A correlation in the three-state Potts antiferromagnet on the square-centred square–octagon lattice with two types of bond

The infinite square-centred square–octagon lattice has sites A to E in each cell (x,y). With a bare letter meaning cell 0, the bonds of type 1 are the translates of A–C, A–E(0,−1), B–C, B–D(−1,0), C–D and C–E; those of type 2 are the translates of A–B, A–D, B–E and D–E. Each site has one of the colours a, b, c, and δᵢⱼ is 1 for equal colours and 0 otherwise. The Boltzmann weight has a factor (1/4)^δᵢⱼ for each bond of type 1 and (2/3)^δᵢⱼ for each bond of type 2. Bound ⟨δᵢⱼ⟩ on sites C and E, averaged over the lattice's symmetries, in any periodic Gibbs state.

Bounds are rounded outwards (lower ones down, upper ones up), and the gaps between them come from the printed numbers.

Averaging over lattice symmetries and permuting the colours keeps a state Gibbs. In a Gibbs state any finite set of free sites has Boltzmann probabilities given its boundary (the Dobrushin–Lanford–Ruelle equations), but the boundary's distribution is unknown. So any quantity's average lies between its least and greatest conditional mean, and terms that average to zero by symmetry may be added to it first. The tables give these conditional means, with one boundary state for each distinct row of means, and in each ⟨X⟩ is the wanted average.

Let site 0 = A be free, with the boundary 1 = C, 2 = E(0,−1), 3 = B, 4 = D. Take X = δ₀₁ and Y = (δ₁₃ + δ₁₄)/2. By symmetry ⟨X⟩ = ⟨Y⟩.
boundary | odds a:b:c | X | Y | X − (1/19)(X − Y) | X − (2/13)(X − Y)
aaaa | 1:36:36 | 1/73 | 1 | 0.066 | 0.165
aaab | 1:16:24 | 1/41 | 1/2 | 0.049 | 0.098
aabb | 9:64:144 | 9/217 | 0 | 162/4123 | 0.035
aabc | 3:32:32 | 3/67 | 0 | 0.042 | 0.038
abaa | 4:9:36 | 4/49 | 1 | 0.130 | 0.223
abab | 1:1:6 | 1/8 | 1/2 | 0.145 | 0.183
abac | 2:3:8 | 2/13 | 1/2 | 0.172 | 0.207
abbb | 9:4:36 | 9/49 | 0 | 0.174 | 0.155
abbc | 3:2:8 | 3/13 | 0 | 0.219 | 0.195
abcc | 9:9:16 | 9/34 | 0 | 0.251 | 99/442
X − (1/19)(X − Y) is least at aabb, so ⟨X⟩ ≥ 162/4123. X − (2/13)(X − Y) is greatest at abcc, so ⟨X⟩ ≤ 99/442.

Let sites 0 = A and 1 = C be free, with the boundary 2 = E(0,−1), 3 = B, 4 = D, 5 = E. Take X = δ₀₁ and Y = (δ₁₃ + δ₁₄ + δ₁₅)/3. By symmetry ⟨X⟩ = ⟨Y⟩.
boundary | X | Y | X − (4/9)(X − Y) | X − (2/7)(X − Y)
aaaa | 0.182 | 73/6345 | 0.106 | 0.133
aaab | 0.172 | 38/351 | 0.144 | 0.154
aaba | 113/585 | 14/117 | 0.160 | 0.172
aabb | 26/153 | 19/153 | 0.150 | 0.157
aabc | 1/9 | 1/3 | 0.210 | 0.175
abba | 157/810 | 7/54 | 0.165 | 199/1134
abbb | 0.127 | 49/5697 | 0.074 | 0.093
abbc | 76/1053 | 2/27 | 0.073 | 0.073
abcb | 22/333 | 26/333 | 214/2997 | 0.069
X − (4/9)(X − Y) is least at abcb, so ⟨X⟩ ≥ 214/2997. X − (2/7)(X − Y) is greatest at abba, so ⟨X⟩ ≤ 199/1134.

Let sites 0 = A, 1 = C and 2 = E be free, with the boundary 3 = E(0,−1), 4 = B, 5 = D, 6 = A(0,1). Take X = (δ₀₁ + δ₁₂)/2, Y = δ₀₂, V = δ₄₅ and W = (δ₁₄ + δ₁₅)/2. By symmetry ⟨Y⟩ = ⟨V⟩ and ⟨X⟩ = ⟨W⟩.
boundary | X | Y | V | W | X + (26/131)(Y − V) + (7/5)(X − W) | X − (2/21)(Y − V) − (7/15)(X − W)
aaaa | 0.17265 | 0.57410 | 1 | 0.06486 | 0.239 | 0.16291
aaab | 0.150 | 0.429 | 1 | 73/1485 | 0.178 | 0.157
aaba | 0.1466 | 297/601 | 0 | 0.2500 | 0.100 | 0.148
aabb | 0.154 | 27/74 | 0 | 82/333 | 0.097 | 0.162
aabc | 0.1284 | 108/299 | 0 | 73/414 | 0.133 | 0.116
abba | 0.1036 | 0.4853 | 1 | 0.0353 | 0.097 | 0.121
abbc | 0.1503 | 0.3235 | 1 | 0.0391 | 0.172 | 0.1628
abca | 0.0700 | 27/59 | 0 | 0.1157 | 0.09685 | 0.048
X + (26/131)(Y − V) + (7/5)(X − W) is least at abca, so ⟨X⟩ ≥ 0.0968. X − (2/21)(Y − V) − (7/15)(X − W) is greatest at aaaa, so ⟨X⟩ ≤ 0.1630.

Using every such identity gives a linear program for the boundary states' probabilities. Each row below adds one set of free sites, which replaces any that it contains. Gaps are relative to |⟨δᵢⱼ⟩ − 1/3|, the distance from random states, which is 0.197 at the last row's midpoint.
region added | unknowns | ⟨δᵢⱼ⟩ ≥ | ⟨δᵢⱼ⟩ ≤ | gap | time
each single site | 16 | 0.040 | 0.196 | 79% | 0.01 s
A, C | 10 | 0.080 | 0.172 | 47% | <0.01 s
A, B | 35 | 0.099 | 0.172 | 37% | 0.02 s
E(0,−1), A | 79 | 0.110 | 0.172 | 31% | 0.03 s
A, C, E | 77 | 0.115 | 0.147 | 16% | 0.03 s
A, B, C | 62 | 0.115 | 0.147 | 16% | 0.03 s
A, B, C, D | 54 | 0.115 | 0.143 | 14% | 0.02 s
A, B, C, D, E | 50 | 0.115 | 0.143 | 14% | 0.01 s
A, C, E, A(0,1), C(0,1), E(0,1) | 50 | 0.1330 | 0.1384 | 2.7% | 0.2 s
A, B, C, D, E, A(0,1), C(0,1) | 114 | 0.1351 | 0.1371 | 1.0% | 3 s

In row 8, the range is [0.099, 0.143] from one region and its own symmetries alone, the same with identities between single sites and [0.115, 0.143] with those between pairs. The largest shifts, in total variation, that each neighbour alone can cause in a site's distribution sum to as much as 4×16/27 ≈ 2.37, so Dobrushin's criterion does not apply. With the weight (1/4)^(δᵢⱼ) changed to w^(δᵢⱼ), row 8 gives [0.044, 0.073] at w = 1/10, [0.076, 0.107] at w = 1/6, [0.179, 0.196] at w = 2/5 and [0.245, 0.251] at w = 3/5.